Exact dimer ground states of a spin-½ chain with two dimers and a lone spin per cell

Each cell n ∈ ℤ has spins aₙ, bₙ, cₙ, dₙ and fₙ of length ½ (ħ = 1), in that order. With Tₙ = aₙ + bₙ and Uₙ = cₙ + dₙ,

H = D + λV, D = Σₙ [0.5 Tₙ² + 0.5 Uₙ²], V = Σₙ [fₙ·Tₙ₊₁ + cₙ·Tₙ + fₙ·Uₙ].

Singlets on these dimers have energy 0. Bracket the range −λ₋ ≤ λ ≤ λ₊ in which no state is lower.

Bounds are rounded outwards (lower ones down, upper ones up), but values after ≈ are rounded to the nearest. Percentages come from the printed bounds.

If C is a spin, or a sum of spins, outside a dimer of total spin T, and has length at most ℓ, then −r T²/2 ≤ C·T ≤ ℓ T²/2, with r = 1 for ℓ = ½ and ℓ + 1 otherwise, the triplet being the worst case. H ≥ 0 as long as each dimer's term in D pays for its terms in λV.

For λ > 0, the terms of V, grouped by dimer, obey (fₙ₋₁ + cₙ)·Tₙ ≥ −2 Tₙ²/2 and fₙ·Uₙ ≥ −Uₙ²/2, so λ₊ ≥ 1/2. H is also the sum of the translates of

0.5 T₂² + 0.5 U₂² + λ[f₁·T₂ + c₂·T₂ + f₂·U₂],

which on f₁…f₂ first turns negative at |λ| = 0.6211 for total spin 0, 0.7501 for 1 and 2.2491 for 2 (and no sooner for any other), so λ₊ ≥ 0.621.

Any state with ⟨λV⟩ < 0 wins once |λ| > ⟨D⟩/|⟨V⟩|. Trial states that gained little or nothing are left out. As a product state that repeats every two cells, couple a₁ with b₁ to a singlet, so that ⟨a₁·b₁⟩ = −3/4; likewise c₁ with d₁; likewise f₁ with a₂; likewise b₂ with c₂; likewise d₂ with f₂. Per cell this has ⟨D⟩ = 3/4 and ⟨V⟩ = −9/8, so λ₊ ≤ 2/3. The best state of a finite run, with singlets and unpolarized lone spins elsewhere, gives λ₊ ≤ 0.6211 on f₁…f₂ (total spin 0). Optimally weighted clusters of up to 6 spins add nothing visible to 0.621. So 0.621 ≤ λ₊ ≤ 0.6211. The upper bound comes from the finite run f₁…f₂, by a separate certificate that is not printed.

For λ < 0, the terms of −V, grouped by dimer, obey −(fₙ₋₁ + cₙ)·Tₙ ≥ −Tₙ²/2 and −fₙ·Uₙ ≥ −(1/2) Uₙ²/2, so λ₋ ≥ 1. H is also the sum of the translates of

0.5 T₂² + 0.5 U₂² + λ[f₁·T₂ + c₂·T₂ + f₂·U₂],

which on f₁…f₂ first turns negative at |λ| = 5.3295 for total spin 0, 1.2660 for 1, 1.1464 for 2 and 1.3333 for 3, so λ₋ ≥ 1.146.

As a product state that repeats every cell, couple b₁ + c₁ (spin 1) with d₁ to total spin ½, pointing up, so that, for example, ⟨b₁·d₁⟩ = −1/2, ⟨bᶻ₁⟩ = 1/3 and ⟨dᶻ₁⟩ = −1/6; point a₁, f₁ up. Per cell this has ⟨D⟩ = 7/6 and ⟨V⟩ = 11/12, so λ₋ ≤ 14/11 ≈ 1.2727. Finite runs give λ₋ ≤ 1.2530 on f₁…d₂ (total spin 3/2) and 1.1464 on f₁…f₂ (2). Sharing each term among its copies in a cluster, equally or optimally, gives these lower bounds on λ₋:

best cluster tried of each length | equal shares | optimized | short of 1.1464 by | time
f₁…f₂ | 1.1463 | 1.1463 | 0.0087% | 0.03 s

So 1.1463 ≤ λ₋ ≤ 1.1464. The lower bound comes from the row f₁…f₂, and the upper from the finite run f₁…f₂, by separate certificates that are not printed.